The 6gσ level of FH⁹⁺ at R = 2 bohr

An electron in ℝ³ has H = −½Δ − 9/r_A − 1/r_B in atomic units, with A and B fixed 2 apart. In ξ = (r_A+r_B)/2 and η = (r_B−r_A)/2, 6gσ has axial angular momentum m = 0, one node in ξ and 4 nodes in η. We enclose the 6gσ eigenvalue E.

Bounds are rounded outwards (lower ones down, upper ones up). Gaps and percentages come from the printed numbers, unless stated otherwise.

At R = 0 the level is the 6g state of charge 10, at −25/18. 2sσ, 3pσ, 4dσ, 5fσ and 6gσ never cross, so at large R they end at −81/8 (n = 2 on A), −9/2 (n = 3 on A), −81/32 (n = 4 on A), −81/50 (n = 5 on A) and −9/8 (n = 6 on A), 6gσ with parabolic numbers n₁ = 1, n₂ = 4. The united-atom series −25/18 − (25/2079)R² estimates −1.437, without proof.

With E = −(1/2)p², 2r_Ar_B(H−E) splits into
X = −∂(ξ²−1)∂ + p²(ξ²−1) − 20ξ on ξ > 1 and Y = −∂(1−η²)∂ + p²(1−η²) − 16η on |η| < 1.
Let α be X's second eigenvalue, and β Y's fifth. Both grow with p, and they cancel at the p of 6gσ. So any p and λ with α ≥ λ ≥ −β prove E ≥ −(1/2)p², and the reverse inequalities prove the reverse.

For a lower bound take p = 1.715 and λ = −23.1, and put ν = 20/2p = 2000/343 and x = 3.43(ξ−1). Expand in Laguerre functions, f = e^(−x/2) Σ cₖLₖ(x). X is the diagonal 6.86(k+1/2) − ν(ν−1) − 20, plus D†D with D = x d/dx + x/2 − 1657/343. D†D is a sum of squares that link neighbouring k. Dropping the squares that reach k ≥ 5 can only lower X + 23.1. It leaves a diagonal tail ≥ 12.6 and this form, exact in the proof and rounded here:
−21.64c₀² − 14.78c₁² − 7.919c₂² − 1.059c₃² + 5.801c₄² + (4.831c₀ + c₁)² + (3.831c₁ + 2c₂)² + (2.831c₂ + 3c₃)² + (1.831c₃ + 4c₄)².
Gaussian elimination, here and below on the exact form, gives the pivots 1.70 (c₀), −12.8 (c₁), 8.67 (c₂), 2.97 (c₃), 3.76 (c₄). Each negative one counts an eigenvalue under λ, and with one negative pivot, α ≥ −23.1.

On series Σ (2l+1)uₗPₗ(η) of Legendre polynomials, Y − 23.1 has the form Σ [(2l+1)(l²+l−39.1)uₗ² + 16(l+1)(uₗ−uₗ₊₁)² + 2.941225(l+1)(l+2)(uₗ−uₗ₊₂)²/(2l+3)]. Dropping the squares that reach l ≥ 10 leaves a tail ≥ 70.9 and this symmetric 10×10 band matrix:
l | diagonal | to l+1 | to l+2 | pivot
0 | −21.14 | −16 | −1.961 | −21.1
1 | −59.77 | −32 | −3.529 | −47.7
2 | −78.50 | −48 | −5.042 | −58.8
3 | −67.63 | −64 | −6.536 | −31.8
4 | −14.84 | −80 | −8.022 | 99.2
5 | 91.94 | −96 | −9.502 | 47.1
6 | 264.7 | −112 | −10.98 | 45.6
7 | 515.5 | −128 | −12.46 | 129
8 | 842.3 | −144 | – | 642
9 | 1124 | – | – | 1083
With 4 negative pivots, β ≥ 23.1 and E ≥ −(1/2)(1.715)² ≥ −1.471.

For an upper bound keep every square, but set the coefficients with k ≥ 5 or l ≥ 10 to zero, which can only raise α and β. At p = 1.7, λ = −23.2 and ν = 100/17, X + 23.2 gives
−22.12c₀² − 15.32c₁² − 8.520c₂² − 1.720c₃² + 5.080c₄² + (4.882c₀ + c₁)² + (3.882c₁ + 2c₂)² + (2.882c₂ + 3c₃)² + (1.882c₃ + 4c₄)² + (0.8824c₄)²,
with pivots 1.72 (c₀), −13.1 (c₁), 8.38 (c₂), 1.90 (c₃), −7.93 (c₄), so α < −23.2. Y − 23.2 gives Σ [(2l+1)(l²+l−39.2)uₗ² + 16(l+1)(uₗ−uₗ₊₁)² + 2.89(l+1)(l+2)(uₗ−uₗ₊₂)²/(2l+3)]:
l | diagonal | to l+1 | to l+2 | pivot
0 | −21.27 | −16 | −1.927 | −21.3
1 | −60.13 | −32 | −3.468 | −48.1
2 | −79.12 | −48 | −4.954 | −59.5
3 | −68.51 | −64 | −6.422 | −33.0
4 | −15.96 | −80 | −7.882 | 94.1
5 | 90.56 | −96 | −9.337 | 42.2
6 | 263.1 | −112 | −10.79 | 17.5
7 | 513.6 | −128 | −12.24 | −522
8 | 854.1 | −144 | – | 933
9 | 1297 | – | – | 1276
With 5 negative pivots, β < 23.2 and E < −1.445.

Keeping N Laguerre and L Legendre terms, and tuning p, gives these bounds on E. The spreads are the distances between the two bounds on α, and on β, at the true p.
N | L | α spread | β spread | lower | upper | gap/(−E) | time
0 | 0 | – | – | −6.24 | none | – | 8 ms
3 | 6 | 4 | 3 | −1.63 | −1.08 | 38% | 10 ms
4 | 8 | 0.6 | 0.1 | −1.481 | −1.425 | 3.8% | 7 ms
5 | 10 | 0.02 | 0.0003 | −1.4609 | −1.4597 | 0.082% | 7 ms
6 | 10 | 6×10⁻⁶ | 0.0003 | −1.460531 | −1.460511 | 0.0014% | 8 ms
6 | 12 | 6×10⁻⁶ | 1×10⁻⁷ | −1.46051288 | −1.46051242 | 3.1×10⁻⁵% | 7 ms
8 | 12 | 4×10⁻⁹ | 1×10⁻⁷ | −1.4605127182 | −1.4605127091 | 6.2×10⁻⁷% | 7 ms
The first row, with no squares, solves 6p + 10/p − 100/p² = 16. With long cuts but one whole group of squares omitted, the bound is −4.13 without 16(1−η) (183% too low), −2.33 without D†D (60% too low) and −1.57 without p²(1−η²) (7.5% too low). The estimate −1.437 was 1.6% too high.

Uncertified, the eigenfunctions of X and Y for 6gσ have ⟨ξ⟩ = 2.396, ⟨ξ²⟩ = 7.641, ⟨η⟩ = −0.229 and ⟨η²⟩ = 0.545. So ⟨1/r_A⟩ = (2.396 − 0.229)/(7.641 − 0.545) = 0.305, ⟨1/r_B⟩ = (2.396 + 0.229)/(7.641 − 0.545) = 0.370. Their unrounded values give ⟨−½Δ⟩ = 1.66 and, by the virial theorem, dE/dR = −0.098.

Changing the number of η nodes from 4, cuts that reach a gap of 0.01% before rounding give:
level | ξ, η nodes | p | N | L | E
2sσ | 1, 0 | 4.6 | 3 | 9 | [−10.552, −10.550]
3pσ | 1, 1 | 3.1 | 3 | 9 | [−4.9583, −4.9577]
4dσ | 1, 2 | 2.5 | 4 | 9 | [−3.0585, −3.0582]
5fσ | 1, 3 | 2.1 | 5 | 10 | [−2.1784, −2.1783]
6gσ | 1, 4 | 1.7 | 6 | 10 | [−1.4606, −1.4605]
7hσ | 1, 5 | 1.4 | 7 | 10 | [−1.0392, −1.0391]